A wire network of nine cells at flux 3/8 per square

· 1 2 3
4 5 6 7
8 9 6 ·

Equal digits mark the unit squares of one cell, and thin wires follow the cells' outlines. With f = 3/8 flux quanta per square, bound the lowest eigenvalue λ of (−i d/ds − a)², where a is the vector potential along a wire and junctions are Kirchhoff. In a superconductor, λ sets the Little–Parks shift of Tc.

Bounds are rounded outwards (lower ones down, upper ones up). Percentages come from the printed bounds.

From the picture's lower left corner, the junctions are at A(2, 3), B(3, 3), C(1, 2), D(2, 2), E(3, 2), F(4, 2), G(0, 1), H(1, 1), I(2, 1), J(3, 1), K(1, 0), L(2, 0). A ring of length P whose flux is δ from an integer costs at least (2πδ/P)². Share out each wire's kinetic energy among rings:

cells enclosed | wires | P | flux | level | share | share×level ≥
1 | AC AD CD | 4 | 3/8 | 9π²/256 | 3/10 | 0.104
2 | AB AD BE DE | 4 | 3/8 | 9π²/256 | 1/5 | 0.069
3 | BE BF EF | 4 | 3/8 | 9π²/256 | 3/10 | 0.104
4 | CG CH GH | 4 | 3/8 | 9π²/256 | 3/10 | 0.104
5 | CD CH DI HI | 4 | 3/8 | 9π²/256 | 1/10 | 0.034
7 | EF EJ FJ | 4 | 3/8 | 9π²/256 | 3/10 | 0.104
8 | GH GK HK | 4 | 3/8 | 9π²/256 | 3/10 | 0.104
9 | HI HK IL KL | 4 | 3/8 | 9π²/256 | 1/5 | 0.069
8, 9 | GH GK HI IL KL | 6 | 3/4 | π²/144 | 1/10 | 0.006
2, 3, 6 | AB AD BF DI EF EJ IL JL | 10 | 3/2 | π²/100 | 1/5 | 0.019
2, 6, 7 | AB AD BE DI EF FJ IL JL | 10 | 3/2 | π²/100 | 1/5 | 0.019
3, 6, 7 | BE BF DE DI FJ IL JL | 10 | 3/2 | π²/100 | 1/10 | 0.009
5, 6, 9 | CD CH DE EJ HK JL KL | 8 | 3/2 | π²/64 | 1/2 | 0.077
1, 2, 4, 5 | AB AC BE CG DE DI GH HI | 10 | 3/2 | π²/100 | 1/5 | 0.019
1, 5, 8, 9 | AC AD CH DI GH GK IL KL | 10 | 3/2 | π²/100 | 1/10 | 0.009
4, 5, 8, 9 | CD CG DI GK IL KL | 8 | 3/2 | π²/64 | 1/10 | 0.015

No wire's shares may exceed 1 in all, and each wire collects share×level from every ring through it. The phase θ is for later.

wire | cells beside it | ℓ | θ = 2πf∫x dy | share used | cost per probability
AB | 2 | 1 | 0 | 4/5 | 0.069 + 0.019 + 0.019 + 0.019 = 0.126
AC | 1 | 2 | −3π/4 | 3/5 | 0.104 + 0.019 + 0.009 = 0.132
AD | 1, 2 | 1 | −3π/2 | 1 | 0.104 + 0.069 + 0.019 + 0.019 + 0.009 = 0.220
BE | 2, 3 | 1 | −9π/4 | 1 | 0.069 + 0.104 + 0.019 + 0.009 + 0.019 = 0.220
BF | 3 | 2 | −3π | 3/5 | 0.104 + 0.019 + 0.009 = 0.132
CD | 1, 5 | 1 | 0 | 1 | 0.104 + 0.034 + 0.077 + 0.015 = 0.230
CG | 4 | 2 | 0 | 3/5 | 0.104 + 0.019 + 0.015 = 0.138
CH | 4, 5 | 1 | −3π/4 | 1 | 0.104 + 0.034 + 0.077 + 0.009 = 0.224
DE | 2, 6 | 1 | 0 | 1 | 0.069 + 0.009 + 0.077 + 0.019 = 0.174
DI | 5, 6 | 1 | −3π/2 | 1 | 0.034 + 0.019 + 0.019 + 0.009 + 0.019 + 0.009 + 0.015 = 0.124
EF | 3, 7 | 1 | 0 | 1 | 0.104 + 0.104 + 0.019 + 0.019 = 0.246
EJ | 6, 7 | 1 | −9π/4 | 1 | 0.104 + 0.019 + 0.077 = 0.200
FJ | 7 | 2 | −3π | 3/5 | 0.104 + 0.019 + 0.009 = 0.132
GH | 4, 8 | 1 | 0 | 1 | 0.104 + 0.104 + 0.006 + 0.019 + 0.009 = 0.242
GK | 8 | 2 | 0 | 3/5 | 0.104 + 0.006 + 0.009 + 0.015 = 0.134
HI | 5, 9 | 1 | 0 | 3/5 | 0.034 + 0.069 + 0.006 + 0.019 = 0.128
HK | 8, 9 | 1 | −3π/4 | 1 | 0.104 + 0.069 + 0.077 = 0.250
IL | 6, 9 | 1 | −3π/2 | 1 | 0.069 + 0.006 + 0.019 + 0.019 + 0.009 + 0.009 + 0.015 = 0.146
JL | 6 | 2 | −9π/4 | 1 | 0.019 + 0.019 + 0.009 + 0.077 = 0.124
KL | 9 | 1 | 0 | 1 | 0.069 + 0.006 + 0.077 + 0.009 + 0.015 = 0.176

The cheapest wire bounds the whole, so λ ≥ 0.124, set by DI and JL. From above, London's trial state has constant modulus. If its phase winds (0, 0, 1, 0, 1, 1, 0, 1, 0) times around the cells, its loop currents 2πj obey Kirchhoff's equations, with lengths as resistances and winding − flux as the source:

4j₁ − j₂ − j₅ = −3/8
−j₁ + 4j₂ − j₃ − j₆ = −3/8
−j₂ + 4j₃ − j₇ = 1 − 3/8
4j₄ − j₅ − j₈ = −3/8
−j₁ − j₄ + 4j₅ − j₆ − j₉ = 1 − 3/8
−j₂ − j₅ + 6j₆ − j₇ − j₉ = 1 − 3/4
−j₃ − j₆ + 4j₇ = −3/8
−j₄ + 4j₈ − j₉ = 1 − 3/8
−j₅ − j₆ − j₈ + 4j₉ = −3/8

Thus j ≈ (−0.0766, −0.0708, 0.1256, −0.0219, 0.1395, 0.0426, −0.0517, 0.1480, −0.0112), and Σj×(right side) ≈ 0.35591. Times 4π², over the total length 26, this gives λ ≤ 0.5405. The windings (0, 0, 1, 0, 1, 1, 0, 0, 0) give the next-lowest value, 0.5406.

Solving on each wire gives an exact count. The levels below k² number Σ⌊kℓ/π⌋ plus the negative pivots of the Hermitian matrix with diagonal Σ cot kℓ and off-diagonals −Σexp(iθ)/sin kℓ.

Here every kℓ is below π, so only the pivots count.

k | pivots, A to L | count
0.6071 | 3.25, 2.31, 3.13, 3.88, 3.99, 1.24, 1.75, 3.55, 2.83, 1.09, 2.20, 0.00081 | 0
0.6072 | 3.25, 2.31, 3.13, 3.88, 3.98, 1.24, 1.75, 3.55, 2.83, 1.09, 2.20, −0.0010 | 1

The count gives 0.36857 ≤ λ ≤ 0.36870. The rings reach 34% of that upper bound, and London's exceeds it by 47%.

The three methods at this and other fields:

flux f | rings' bound, best shares | λ | London's bound | windings
1/16 | 0.0271 | 0.0451 to 0.0452 | 0.0462 | (0, 0, 0, 0, 0, 0, 0, 0, 0)
1/8 | 0.0795 | 0.145 to 0.146 | 0.179 | (0, 0, 0, 0, 0, 1, 0, 0, 0)
3/16 | 0.107 | 0.216 to 0.217 | 0.240 | (0, 0, 0, 0, 0, 1, 0, 0, 0)
1/4 | 0.157 | 0.300 to 0.301 | 0.394 | (0, 0, 0, 0, 0, 1, 0, 0, 0)
3/8 | 0.128 | 0.36857 to 0.36870 | 0.541 | (0, 0, 1, 0, 1, 1, 0, 1, 0)
1/2 | 0.154 | 0.363 to 0.364 | 0.521 | (0, 1, 0, 0, 1, 1, 1, 1, 0)